Checking a proposed bound for a compass model in a field on a tetrahedron

Each site has a spin ½ with Pauli matrices X, Y, Z, and a string is a product of these. A bound on the lowest eigenvalue E₀ is claimed by adding the numbered lines. Is the proof sound, and is the claim true?
  (a) H = −2Y₁Y₂ − 2Z₁Z₃ − 4X₁X₄ − 2X₂X₃ − 4Z₂Z₄ − 4Y₃Y₄ − 2X₁ − 2X₂ − 2X₃ − X₄
    (1) −2X₁ ≥ −2
    (2) −2X₂ ≥ −2
    (3) −2Y₁Y₂ − 2X₂X₃ − 2Z₁Z₃ ≥ −2, as when one string is ±1 the rest have mean 0
    (4) −2X₃ ≥ −2
    (5) −X₄ ≥ −1
    (6) −4X₁X₄ − 4Z₂Z₄ − 4Y₃Y₄ ≥ −4√3, as these anticommute
    Claim: E₀ ≥ −9 − 4√3
  (b) H = −3Y₁Y₂ − 3X₁X₃ − 3Z₁Z₄ − 3Z₂Z₃ − 3X₂X₄ − 3Y₃Y₄ − 2X₁ − 2X₂ − 2X₃ − 2X₄
    (1) −2X₂ ≥ −2
    (2) −3Y₁Y₂ − 3X₁X₃ − 3Z₂Z₃ ≥ −3√3, as these anticommute
    (3) −2X₃ ≥ −2
    (4) −2X₄ ≥ −2
    (5) −3X₂X₄ − 3Z₁Z₄ − 3Y₃Y₄ ≥ −3√3, as these anticommute
    Claim: E₀ ≥ −6 − 6√3

Proved bounds are rounded outwards (lower ones down, upper ones up). Percentages come from the rounded numbers as printed.

(a) Line by line:
(1) (−2X₁)² = 4, so the minimum is −2.
(2) (−2X₂)² = 4, so the minimum is −2.
(3) (−2Y₁Y₂ − 2X₂X₃ − 2Z₁Z₃)² = 12, so the minimum is −2√3, not −2. It is reached where no one string is ±1.
(4) (−2X₃)² = 4, so the minimum is −2.
(5) (−X₄)² = 1, so the minimum is −1.
(6) (−4X₁X₄ − 4Z₂Z₄ − 4Y₃Y₄)² = 48, so the minimum is −4√3.
The left sides add up to H. With line (3) corrected, the argument proves only E₀ ≥ −2 − 2 − 2√3 − 2 − 1 − 4√3 = −7 − 6√3 ≥ −17.3924, against the claimed −9 − 4√3 ≈ −15.9282.

For an upper bound, start from the state with X₁ = X₂ = X₃ = X₄ = 1. With c = cos θ and s = sin θ, U = exp(iθG/2) has U†PU = cP + i·sPG if P anticommutes with G. Apply U in turn for
  G = Z₃Y₄, c₁ = 12/13, s₁ = −5/13
  G = Z₂Y₄, c₂ = 12/13, s₂ = 5/13
  G = Z₁Y₃, c₃ = 40/41, s₃ = 9/41
  G = Y₁Z₂, c₄ = 40/41, s₄ = −9/41
Only products of the fixed strings have nonzero means in the starting state, so ⟨Y₁Y₂⟩ = −s₁s₂s₃c₄ − c₂s₄ = 66564/284089, ⟨Z₁Z₃⟩ = c₁s₃c₄ = 4320/21853, ⟨X₁X₄⟩ = ⟨X₂X₃⟩ = c₁c₂c₃c₄ = 230400/284089, ⟨Z₂Z₄⟩ = c₁s₂ = 60/169, ⟨Y₃Y₄⟩ = −s₁ = 5/13, ⟨X₁⟩ = c₃c₄ = 1600/1681, ⟨X₂⟩ = c₂c₄ − s₁s₂s₃s₄ = 253815/284089, ⟨X₃⟩ = c₁c₃ = 480/533, ⟨X₄⟩ = c₁c₂ = 144/169. This gives ⟨H⟩ = −2·(66564/284089) − 2·(4320/21853) − 4·(230400/284089) − 2·(230400/284089) − 4·(60/169) − 4·(5/13) − 2·(1600/1681) − 2·(253815/284089) − 2·(480/533) − 144/169 ≤ −15.0323. That does not contradict the claim.

On any set of mutually anticommuting strings P, Σ⟨P⟩² ≤ 1, because the operator Σ⟨P⟩P has the mean Σ⟨P⟩² and squares to that same number. These inequalities can be added with weights. The weighted sets
  2 × {Y₁Y₂, Z₁Z₃, X₁}
  2 × {Y₁Y₂, Z₂Z₄, X₂}
  2 × {X₂X₃, Z₂Z₄, Y₃Y₄}
  2 × {Z₁Z₃, Y₃Y₄, X₃}
  4 × {X₁X₄, Z₂Z₄, Y₃Y₄}
  1 × {Z₂Z₄, Y₃Y₄, X₄}
add up to 4⟨Y₁Y₂⟩² + 4⟨Z₁Z₃⟩² + 4⟨X₁X₄⟩² + 2⟨X₂X₃⟩² + 9⟨Z₂Z₄⟩² + 9⟨Y₃Y₄⟩² + 2⟨X₁⟩² + 2⟨X₂⟩² + 2⟨X₃⟩² + ⟨X₄⟩² ≤ 13. By Cauchy–Schwarz, with each squared coupling divided by its coefficient in that sum,
  ⟨H⟩² ≤ 13·(4/4 + 4/4 + 16/4 + 4/2 + 16/9 + 16/9 + 4/2 + 4/2 + 4/2 + 1) = 2171/9,
so E₀ ≥ −15.5314. The claim is true, though its proof was not sound.

Hence −15.5314 ≤ E₀ ≤ −15.0323, a gap of 3.3% of the trial energy's depth below the spectrum's mean (at 0). Numerically (uncertified) E₀ ≈ −15.1144, so the lower bound has 84% of the slack.

(b) Line by line:
(1) (−2X₂)² = 4, so the minimum is −2.
(2) (−3Y₁Y₂ − 3X₁X₃ − 3Z₂Z₃)² = 27, so the minimum is −3√3.
(3) (−2X₃)² = 4, so the minimum is −2.
(4) (−2X₄)² = 4, so the minimum is −2.
(5) (−3X₂X₄ − 3Z₁Z₄ − 3Y₃Y₄)² = 27, so the minimum is −3√3.
The left sides add up to H − (−2X₁), not to H. With the missing term bounded by its size, the argument proves only E₀ ≥ −2 − 3√3 − 2 − 2 − 3√3 − 2 = −8 − 6√3 ≥ −18.3924, against the claimed −6 − 6√3 ≈ −16.3923.

For an upper bound, start from the state with X₁ = X₂ = X₃ = X₄ = 1. Apply U in turn for
  G = Z₃Y₄, c₁ = 24/25, s₁ = −7/25
  G = Z₁Y₂, c₂ = 24/25, s₂ = −7/25
  G = Y₁Z₄, c₃ = 24/25, s₃ = 7/25
  G = Y₂Z₃, c₄ = 24/25, s₄ = 7/25
Then ⟨Y₁Y₂⟩ = −s₂ = 7/25, ⟨X₁X₃⟩ = ⟨X₂X₄⟩ = c₁c₂c₃c₄ = 331776/390625, ⟨Z₁Z₄⟩ = c₂s₃ = 168/625, ⟨Z₂Z₃⟩ = c₂s₄ = 168/625, ⟨Y₃Y₄⟩ = −s₁c₃c₄ − s₂s₃s₄ = 7/25, ⟨X₁⟩ = c₂c₃ = 576/625, ⟨X₂⟩ = c₂c₄ = 576/625, ⟨X₃⟩ = c₁c₄ = 576/625, ⟨X₄⟩ = c₁c₃ = 576/625. This gives ⟨H⟩ = −3·(7/25) − 3·(331776/390625) − 3·(168/625) − 3·(168/625) − 3·(331776/390625) − 3·(7/25) − 2·(576/625) − 2·(576/625) − 2·(576/625) − 2·(576/625) ≤ −15.7616. That does not contradict the claim.

The weighted sets
  2 × {Y₁Y₂, Z₂Z₃, X₂}
  3 × {Y₁Y₂, Z₂Z₃, X₂X₄}
  2 × {Y₁Y₂, Z₁Z₄, X₁}
  3 × {X₁X₃, Z₁Z₄, Y₃Y₄}
  2 × {Z₂Z₃, Y₃Y₄, X₃}
  2 × {Z₁Z₄, Y₃Y₄, X₄}
add up to 7⟨Y₁Y₂⟩² + 3⟨X₁X₃⟩² + 7⟨Z₁Z₄⟩² + 7⟨Z₂Z₃⟩² + 3⟨X₂X₄⟩² + 7⟨Y₃Y₄⟩² + 2⟨X₁⟩² + 2⟨X₂⟩² + 2⟨X₃⟩² + 2⟨X₄⟩² ≤ 14. By Cauchy–Schwarz,
  ⟨H⟩² ≤ 14·(9/7 + 9/3 + 9/7 + 9/7 + 9/3 + 9/7 + 4/2 + 4/2 + 4/2 + 4/2) = 268,
so E₀ ≥ −2√67 ≥ −16.3708. The claim is true, though its proof was not sound.

Hence −16.3708 ≤ E₀ ≤ −15.7616, a gap of 3.9% of the trial energy's depth below the spectrum's mean (at 0). Numerically E₀ ≈ −15.8184, so the lower bound has 91% of the slack.